Sharing out the kinetic energy in H₄³⁺ as a piece of the triangular lattice

Nuclei 1–4, each of charge 1, are fixed in the xy plane at (0,0), (2,0), (3,1) and (5,1), with x in units of 1.25 and y in units of 1.25√3. An electron in ℝ³, at distances r₁, …, r₄ from them, has H = −½Δ − 1/r₁ − 1/r₂ − 1/r₃ − 1/r₄ in atomic units. How well do fragments of fewer than 4 nuclei bound its ground energy E from below?

Bounds are rounded outwards (lower ones down, upper ones up). Gaps, and the percentages of them closed, come from the printed bounds.

The point group C₂h makes the sites within {1,4} and {2,3} equivalent. The distances are
site | to 1 | to 2 | to 3 | to 4
1 | 0 | 2.5 | 4.33 | 6.61
2 | 2.5 | 0 | 2.5 | 4.33

If H is an average of Hamiltonians with charges on fewer sites, E is at least the average of their ground energies, since H's ground state is a trial state for each of these fragments. If each fragment's weight is shared among its images under C₂h, it's enough to match the total charges 2 on {1,4} and 2 on {2,3}. Single atoms do best with charge 4 each and the weights 1/2 and 1/2, which gives E ≥ −8. For more sites, a search with linear programs picks weights, and charges in steps of 0.25. Pairs are certified in spheroidal coordinates, larger fragments by Birman–Schwinger.

With nearest-neighbour pairs:
−½Δ − 2/r₁ − 2/r₂ (sites 2.5 apart) ≥ −2.898, weight 1
Its images average to H, so E ≥ −2.898.

With all pairs:
−½Δ − 2/r₁ − 2/r₃ (sites 4.33 apart) ≥ −2.469, weight 1
Its images average to H, so E ≥ −2.469.

With triples:
−½Δ − 1.5/r₁ − 1.25/r₂ − 1.5/r₃ (sites 2.5, 4.33, 2.5 apart) ≥ −2.136, weight 9/17
−½Δ − 1/r₁ − 1/r₂ − 1.25/r₄ (sites 2.5, 6.61, 4.33 apart) ≥ −1.245, weight 3/17
−½Δ − 1.25/r₁ − 1.25/r₂ − 1.5/r₄ ≥ −1.698, weight 5/17
The charges add up: (9/17)(1.5) + (3/17)(2.25) + (5/17)(2.75) = 2 on {1,4}; (9/17)(2.75) + (3/17)(1) + (5/17)(1.25) = 2 on {2,3}. So E ≥ −(9/17)(2.136) − (3/17)(1.245) − (5/17)(1.698) ≥ −1.850.

All 4 nuclei together, with 14 Sturmian shells each, give −1.6338 ≤ E ≤ −1.6291 in 1.6 s. Gaps are measured from −1.6291.
fragments | site sets tried | lower | gap/(−E) | previous gap closed | added time
atoms | 2 | −8 | 391% | – | –
nearest-neighbour pairs | 2 | −2.898 | 78% | 80% | 50 ms
all pairs | 4 | −2.469 | 52% | 34% | 0.1 s
triples | 2 | −1.850 | 14% | 74% | 11 s

By weight, the chosen pairs are 4.33 apart, against 3.80 over all 6 pairs. Searching again without one pair and its equivalents takes −2.469 to −2.601 for {1,3}. The pair bound lets each fragment choose its own state, with these uncertified moments:
state | ⟨−½Δ⟩ | ⟨1/r⟩ at 1,4 | ⟨1/r⟩ at 2,3
{1,3}, charges 2, 2 | 1.97 | 1.11 | 1.11
all 4 | 0.52 | 0.343 | 0.732
On average they pay 1.97 of kinetic energy for 4.44 of attraction, where the real state pays 0.52 for 2.1.

The nuclei repel by at least 1.813, so the −1.850 from triples, unlike the atoms' bound, puts this geometry above −0.5, the energy of hydrogen and 3 distant bare nuclei.